Sums of squares for a spin-½ chain of period two with XIZ, YIY, ZZX and X terms

Each cell n ∈ ℤ has two spins ½, with Pauli matrices (Xₙ, Yₙ, Zₙ) and (X′ₙ, Y′ₙ, Z′ₙ), and

H = Σₙ [XₙZₙ₊₁ + 2 YₙYₙ₊₁ − 0.5 ZₙZ′ₙXₙ₊₁ − Xₙ].

Bound the ground-state energy per cell, e, by writing H as a constant plus squares.

Bounds are rounded outwards (lower ones down, upper ones up). Gaps come from the printed numbers, unless stated otherwise.

Term by term, e ≥ −4.5. Anticommuting terms do better, with a term shared among its translates where that helps: (X₁Z₂ + 2Y₂Y₃ − X₂)² = 6 and (−0.25Z₁Z′₁X₂ − 0.25Z₂Z′₂X₃)² = 0.125, so e ≥ −√6 − √0.125 ≥ −2.804.

A square A†A has a nonnegative mean, and a Pauli string's lies in [−1, 1]. Write ≃ for equality once summed over translates.
A = 5 − 2X₂ + 4Y₁Y₂ − 3Z₂Z′₂X₃ has A†A = 54 − 20X₂ + 40Y₁Y₂ − 30Z₂Z′₂X₃ ≃ 54 − 20X₁ + 40Y₁Y₂ − 30Z₁Z′₁X₂.
B = 4 + 4Z₂ − 3X₃ − 3iY₁X₂ + X₂Z₃ + 3Y₂Y₃ has B†B = 60 + 32Z₂ − 24X₃ + 24Y₁Y₂ + 8X₂Z₃ + 24Y₂Y₃ − 18Z₂X₃ − 18Y₁Z₂Y₃ ≃ 60 − 24X₁ + 32Z₁ + 8X₁Z₂ + 48Y₁Y₂ − 18Z₁X₂ − 18Y₁Z₂Y₃.
C = 7 − 2X₂ − Z₂ + 4X₁Z₂ + iY₁X₂ + X₂Z₃ + 5Y₂Y₃ has C†C = 97 − 8X₁ − 28X₂ − 14Z₂ − 4Z₃ + 56X₁Z₂ + 2Y₁Y₂ + 14X₂Z₃ + 70Y₂Y₃ + 10Z₂X₃ + 10Y₁Z₂Y₃ ≃ 97 − 36X₁ − 18Z₁ + 70X₁Z₂ + 72Y₁Y₂ + 10Z₁X₂ + 10Y₁Z₂Y₃.
The summand of H is then ≃ 0.0167 A†A + 0.0076 B†B + 0.0134 C†C − 2.6576 − 0.0012 X₁ − 0.002 Z₁ + 0.0012 X₁Z₂ + 0.0024 Y₁Y₂ + 0.0028 Z₁X₂ + 0.001 Z₁Z′₁X₂ + 0.0028 Y₁Z₂Y₃, so e ≥ −2.671, after subtracting the sizes of the leftover strings.

Matrix-product states of bond dimension χ give e ≤ −2.230 (χ = 2), −2.365 (χ = 4) and −2.372 (χ = 8 to 32). From its unrounded means, the best has ⟨A†A⟩ = 6.76, ⟨B†B⟩ = 6.0 and ⟨C†C⟩ = 9.55. With their weights these contribute 0.113 + 0.046 + 0.128 = 0.287 to its excess of about 0.299 over −2.671, and the leftover strings the rest. The best product state found has −2.145, which puts the correlation energy at about 0.227. Gaps to −2.372 below are fractions of that.

A semidefinite program finds the best squares built from all strings, of limited length, in a window of sites (ordered 1, 1′, 2, …), with leftover terms of H bounded by their size:

most factors | most sites spanned | window | strings | e ≥ | gap | time
1 | 1 | 4 | 13 | −3.557 | 522% | 0.03 s
1 | 1 | 12 | 37 | −3.50001 | 497% | 0.03 s
2 | 2 | 4 | 40 | −3.545 | 517% | 0.03 s
2 | 2 | 10 | 112 | −3.50001 | 497% | 0.06 s
2 | 3 | 6 | 100 | −2.544 | 76% | 0.08 s
3 | 3 | 4 | 112 | −3.50001 | 497% | 0.06 s
3 | 3 | 6 | 208 | −2.544 | 76% | 0.2 s
2 | 3 | 10 | 184 | −2.486 | 50% | 0.3 s
3 | 3 | 8 | 304 | −2.542 | 75% | 0.5 s
3 | 3 | 12 | 496 | −2.455 | 37% | 4 s
3 | 4 | 6 | 397 | −2.544 | 76% | 0.8 s
4 | 4 | 6 | 640 | −2.544 | 76% | 1 s

So −2.455 ≤ e ≤ −2.372. The lower bound comes from the row (3, 3, 12), by a separate certificate that is not printed. The row (2, 3, 10) falls from −2.486 to −2.504 when the squares may not use Zₙ anywhere, −2.501 without Yₙ, −2.499 without Xₙ, −2.498 without YₙXₙ₊₁, −2.498 without ZₙYₙ₊₁, −2.497 without YₙZₙ₊₁ and −2.495 without XₙYₙ₊₁. Dropping the identity alone widens its unrounded gap by under 2%. Other strings, which it uses no more than these, were not tested.

uncertified mean | best row's optimum | trial state
XₙZₙ₊₁ | −0.407 | −0.326
YₙYₙ₊₁ | −0.836 | −0.842
ZₙZ′ₙXₙ₊₁ | 0.398 | 0.315
Xₙ | 0.176 | 0.205
Zₙ | −0.018 | −0.023
ZₙXₙ₊₁ | 0.398 | 0.315
YₙZₙ₊₁Yₙ₊₂ | −0.015 | −0.020